A Delsarte–Yudin test of the tensor product of simplices with 5 and 5 vertices as a ground state of 1/r⁴ on S¹⁵

N = 25 classical particles lie on the unit sphere in ℝ¹⁶, and r is the chord between two. The energy E sums 1/r⁴ over all 300 pairs, and E₀ is its minimum. The candidate is the tensor products of unit vectors to the vertices of regular simplices of 5 and 5 points.

Bounds are rounded outwards (lower ones down, upper ones up). Unlike other decimals, differences from a bound (also as percentages) use its printed value.

Inner products multiply. Changing a factor contributes −1/4 and −1/4 respectively, in 4 and 4 ways.

With t = x·y = 1 − r²/2, a pair has f(t) = 1/(2 − 2t)². The zonal polynomials of S¹⁵ are P₁ = t, P₂ = (16t² − 1)/15, P₃ = (6t³ − t)/5, … Decimals are calculated from unrounded values, and then rounded.
t | partners n | f | P₂ | P₃
−1/4 | 8 | 4/25 | 0 | 1/32
1/16 | 16 | 64/225 | −1/16 | −25/2048
So E/N = ½ Σ n f = 656/225. The candidate's structure factors S_k = 1 + Σ n P_k are S₁ = 0, S₂ = 0, S₃ = 135/128, so it's a 2-design. Any configuration's S_k are sums of squares, and for h = Σ c_k P_k,
2E/N = 25c₀ − h(1) + Σ n (f − h) + Σ_(k≥1) c_k S_k.
A bound needs h ≤ f and c₁, c₂, … ≥ 0.

Interpolating f at its own −1/4, −1/4, 1/16, 1/16 gives Newton coefficients 4/25, 32/125, 512/1125, 57344/84375, and h = 8348/28125 + (156448/253125) P₁ + (3968/5625) P₂ + (28672/50625) P₃. It proves E₀/N ≥ 2.6168, and misses the candidate by (c₃S₃)/2 ≈ 0.299.

In an ideal 2-design, the 24 partners would have Σt = −1, Σt² = 9/16. Radau quadrature puts them at −1 and the root of 368t + 7, that is at −1, −0.019, with weights 0.55, 23.45. Let h touch f nearby. The divided differences of f at −1, 0, 0 are
order 0: 1/16, 1/4, 1/4
order 1: 3/16, 1/2
order 2: 5/16
Newton's products expand as
t + 1 = 1 + P₁
(t + 1)t = 1/16 + P₁ + (15/16) P₂
So h = 69/256 + (1/2) P₁ + (75/256) P₂. The slack f − h = (1/16)(t + 1)t²(7 − 5t)/(1 − t)² is nonnegative on [−1, 1). Hence E₀/N ≥ (25c₀ − h(1))/2 = (25 × 69/256 − 17/16)/2, and
2.8378 ≤ E₀/N ≤ 2.9156.

These bounds differ by 0.0778, which is 8.6% of the 0.903 saved over random positions. Of the slack, 79.7% comes from t = −1/4 and 20.3% from t = 1/16. The candidate is not a ground state: numerical descent reaches a verified E/N ≤ 2.8645, which is below the candidate's E/N by 0.0511, or 66% of the gap. So 2.8378 ≤ E₀/N ≤ 2.8645.

Lower degrees give 2.76 (degree 1, contacts at −0.042).